Particular solutions in a notched heptagon

The vertices are A(0, 0), B(5, 0), C(7, 5), D(4, 5), E(4, 2), F(1, 4) and G(0, 2), anticlockwise. Enclose the lowest eigenvalues of the continuum −∇² with hard walls.

Bounds are rounded outwards (lower ones down, upper ones up), and the relative error ε is rounded up.

In polar coordinates about a corner, with θ = 0 on the next side and continuous across the polygon, write [ν] = J_ν(1.27r) sin νθ. If ν is a multiple of 180°/angle, this vanishes on both adjacent sides. The sum u of the terms below solves −∇²u = 1.27²u exactly, and is fitted to be small on the walls. Every fit starts from an accurate finite-element estimate of the level.

corner | angle | terms | r, θ at (2, 1.5) | value there
A | 90° | 0.63[2] − 1.73[4] | 2.500, 36.9° | 0.1478
B | 111.80° | 0.64[1.610] − 0.96[3.220] | 3.354, 85.2° | 0.4643
C | 68.20° | 0.44[2.639] | 6.103, 35.0° | −0.1289
D | 90° | 1.25[2] − 0.16[4] | 4.031, −29.7° | 0.0496
E | 303.69° | 0.55[0.593] + 0.34[1.185] + 0.79[1.778] + 1.51[2.371] + 0.35[2.964] − 1.2[3.556] | 2.062, 47.7° | 1.1653
F | 82.87° | −2.29[2.172] | 2.693, 48.4° | −1.0438
G | 153.43° | 0.26[1.173] − 0.98[2.346] − 1.55[3.519] | 2.062, 76.0° | 0.3444

side | u at its midpoint, corner by corner | proved bound on its size along the side
AB | −0.0641 + 0.2515 + 0.0974 + 0.0533 − 0.3466 = −0.0085 | 0.012
BC | 0.2607 + 0.4036 − 0.0054 − 0.4071 − 0.2675 = −0.0157 | 0.017
CD | 0.227 − 0.148 + 0.174 − 0.345 + 0.101 = 0.009 | 0.025
DE | −0.296 − 0.343 + 0.176 + 0.776 − 0.303 = 0.010 | 0.025
EF | 0.2763 + 0.0504 − 0.0374 − 0.5679 + 0.2654 = −0.0132 | 0.018
FG | 0.357 − 0.191 − 0.050 − 0.061 − 0.041 = 0.014 | 0.044
GA | −0.0334 + 0.0872 + 0.3525 − 0.1251 − 0.2770 = 0.0042 | 0.016

On the disc of radius 1.5 about (2, 1.5), the angular mean of u is 0.999 J₀(1.27r), whose square integrates to 0.999²π×1.5²(J₀² + J₁²), with J₀ = 0.279 and J₁ = 0.581 at the rim. So ‖u‖ ≥ 1.71. Then ε = (wall maximum)√area/‖u‖ ≤ 0.044√22/1.71 ≤ 0.13, and Moler–Payne puts a level between 1.27²/(1 ± ε), in [1.42, 1.86]. It is λ₁, since finite elements prove λ₂ ≥ 2.51. Longer sums, with the wavenumber refitted, give:

terms | relative error ε | lower | upper | time
24 | 0.0094 | 1.598 | 1.629 | 0.3 s
32 | 0.0024 | 1.6092 | 1.6171 | 0.5 s
40 | 0.00075 | 1.6119 | 1.6144 | 0.6 s
48 | 0.00017 | 1.61287 | 1.61343 | 0.6 s

With one corner left out and all 40 terms placed at the others, ε is useless without E (ν = 0.593), 0.036 without G (ν = 1.173), 0.0097 without B (ν = 1.610), 0.0013 without F (ν = 2.172), 0.00083 without A (ν = 2), 0.00080 without C (ν = 2.639) and 0.00042 without D (ν = 2).

Higher levels are enclosed in the same way, and numbered by finite-element bounds on their neighbours.

level | the one before ≤ | the next ≥ | ε, 48 terms | enclosure
2 | 1.62 | 2.90 | 0.00044 | 2.5630 to 2.5654
3 | 2.57 | 4.03 | 0.00046 | 2.9484 to 2.9512
4 | 2.95 | 4.49 | 0.00039 | 4.1179 to 4.1212